Relaxation rate of a facilitated spin chain with additive rates

In equilibrium the sites of an infinite chain independently hold 0 or 1, with probabilities 1/4 and 3/4. Site i is redrawn at a rate equal to the number of the sets {i + 1, i + 2} and {i − 1, i + 1, i + 3} that hold only 1's. Bound the generator's gap Δ.

All bounds are rounded outwards (lower ones down, upper ones up). The percentage width comes from the printed bounds, as does the percentage after “at least”, which is rounded down.

Minus the generator is H = Σhᵢ, where hᵢ = g(1 − average over site i), and the rate g depends on the context, which is written with a dot for that site. A site with 111 on its right is always mobile, so that string can spread to free any site, and only constants are invariant.

On 2 free sites (in parentheses) between fixed ones, the nonzero blocks of H are
0(00,01,10,11)110: [[3,−3,0,0], [−1,4,0,−3], [0,0,3,−3], [0,−1,−1,2]]/4, eigenvalues 0, 1/2, 1, 3/2
0(00,01,10,11)111: [[3,−3,0,0], [−1,4,0,−3], [0,0,6,−6], [0,−1,−2,3]]/4, characteristic polynomial x(16x³ − 64x² + 75x − 24), eigenvalues 0, 0.523, 1.35, 2.13
0(01,11)100 (and 3 more with this spectrum): [[3,−3], [−1,1]]/4, eigenvalues 0, 1
0(01,10,11)101 (and 1 more with this spectrum): [[3,0,−3], [0,3,−3], [−1,−1,2]]/4, eigenvalues 0, 3/4, 5/4
1(00,01,10,11)110: [[3,−3,0,0], [−1,7,0,−6], [0,0,3,−3], [0,−2,−1,3]]/4, characteristic polynomial x(x − 1)(2x² − 6x + 3), eigenvalues 0, (3 − √3)/2, 1, (3 + √3)/2
1(00,01,10,11)111: [[3,−3,0,0], [−1,7,0,−6], [0,0,6,−6], [0,−2,−2,4]]/4, characteristic polynomial x(8x³ − 40x² + 59x − 24), eigenvalues 0, 0.671, 1.70, 2.63

On 3 free sites, the slowest blocks of H are
0(000,001,010,011,100,101,110,111)110: [[3,−3,0,0,0,0,0,0], [−1,4,0,−3,0,0,0,0], [0,0,3,−3,0,0,0,0], [0,−1,−1,5,0,0,0,−3], [0,0,0,0,3,−3,0,0], [0,0,0,0,−1,7,0,−6], [0,0,0,0,0,0,3,−3], [0,0,0,−1,0,−2,−1,4]]/4, characteristic polynomial x(x − 1)(16x³ − 44x² + 31x − 6)(16x³ − 68x² + 81x − 27), eigenvalues 0, 0.328, 0.568, 0.642, 1, …
0(000,001,010,011,100,101,110,111)111: [[3,−3,0,0,0,0,0,0], [−1,4,0,−3,0,0,0,0], [0,0,6,−6,0,0,0,0], [0,−1,−2,6,0,0,0,−3], [0,0,0,0,3,−3,0,0], [0,0,0,0,−1,7,0,−6], [0,0,0,0,0,0,6,−6], [0,0,0,−1,0,−2,−2,5]]/4, characteristic polynomial x(2x² − 6x + 3)(128x⁵ − 896x⁴ + 2272x³ − 2584x² + 1287x − 216), eigenvalues 0, 0.336, (3 − √3)/2, 0.768, 1.35, …

Upper bounds. A test function Σₓe^(ikx)uₓ gives Δ ≤ f/S, its Dirichlet form over its variance, per site. Below, [w] is 1 where the string w occurs and 0 elsewhere. For u = [000000] at k = 0, f sums probability × rate × |change|² over one direction of each move that contributes: 00000(1→0)11 27/65536 × 1/4 × 1. S is the Fourier sum of the covariances at all distances, and both come from unrounded values. The best few distinct bounds from each length of string, with k the best multiple of π/2 or π/3 for each u:
u | mean | covariance at distance 0, 1, … | k | S | f | Δ ≤
[0] | 1/4 | 3/16 | 0 | 3/16 | 189/1024 | 63/64
[00] | 1/16 | 15/256, 3/256 | 0 | 21/256 | 27/1024 | 9/28
[10] | 3/16 | 39/256, −9/256 | π | 57/256 | 81/512 | 27/38
[000] | 1/64 | 63/4096, 15/4096, 3/4096 | 0 | 99/4096 | 27/4096 | 3/11
[100] | 3/64 | 183/4096, −9/4096, −9/4096 | π/2 | 201/4096 | 81/4096 | 27/67
[0000] | 1/256 | 255/65536, 63/65536, 15/65536, 3/65536 | 0 | 417/65536 | 27/16384 | 36/139
[00000] | 1/1024 | 0.000976, 0.000243, 0.0000601, 0.0000143, … | 0 | 1695/1048576 | 27/65536 | 144/565
[000000] | 1/4096 | 0.000244, 0.0000610, 0.0000152, 3.76×10⁻⁶, … | 0 | 6813/16777216 | 27/262144 | 192/757
Optimizing u on 2, 3, 7, 9 sites (2, 4, 64, 256 parameters, 0.3 s) gives Δ ≤ 0.321, 0.245, 0.152, 0.137 at k = 0.

Lower bounds. Let εₘ be the least nonzero level of m consecutive terms with the worst fixed boundary. Terms more than 3 apart commute, so their products are ≥ 0, and ‖h‖ ≤ 2. Squaring the block and adding its translates, as Knabe did, then gives Δ ≥ (mεₘ − 3² × 2)/(m − 3), which no length below makes positive. More flexibly, a semidefinite program makes Σᵢⱼhᵢhⱼ/(m − |i − j|) − γΣhᵢ/m + Y⊗1 − 1⊗Y ≥ 0 on the block, where Y acts on the excited states of m − 1 terms, within each class of strings that they connect. Over all translates Y cancels and only distant products are missing, so H² ≥ γH and Δ ≥ γ.
m | largest matrix | εₘ ≥ | that boundary | unknowns in Y | γ | seconds
4 | 16 | 0.2440 | 0…110 | 171 | 0.0357 | 0.2
5 | 32 | 0.2017 | 0…110 | 768 | 0.0685 | 0.6
6 | 64 | 0.1781 | 0…110 | 3258 | 0.0898 | 9
7 | 128 | 0.1626 | 0…110 | – | not run | 0.08
8 | 256 | 0.1515 | 0…110 | – | not run | 0.2

What mattered at m = 5. Each version of that inequality is limited by a worst block state (uncertified), whose products at distance 0, 1, … add up to about the best γ, in units of its energy. With Y = 0 it has 20, 32, 26, 13, 9% of its energy on successive terms, whereas Y forces equal shares.
version | % of its energy in the leading contexts | products by distance | γ
Y = 0 | 0·111: 75, 1·111: 16, 0·110: 8, 1·101: 1, the rest: <1 | 1.154, −0.632, −0.697, 0.040, 0.004 | none
no products beyond distance 3 | 0·111: 69, 1·111: 15, 0·110: 10, 1·101: 4, the rest: 2 | 1.1448, −0.6151, −0.4576, −0.0294 | 0.0426
full | 0·111: 71, 1·111: 13, 0·110: 10, 1·101: 4, the rest: 2 | 1.1297, −0.5970, −0.4528, −0.0189, 0.0075 | 0.0685

So 0.0898 ≤ Δ ≤ 0.137, a width of 34% of the upper bound. The level ε₈ exceeds Δ by at least 10%.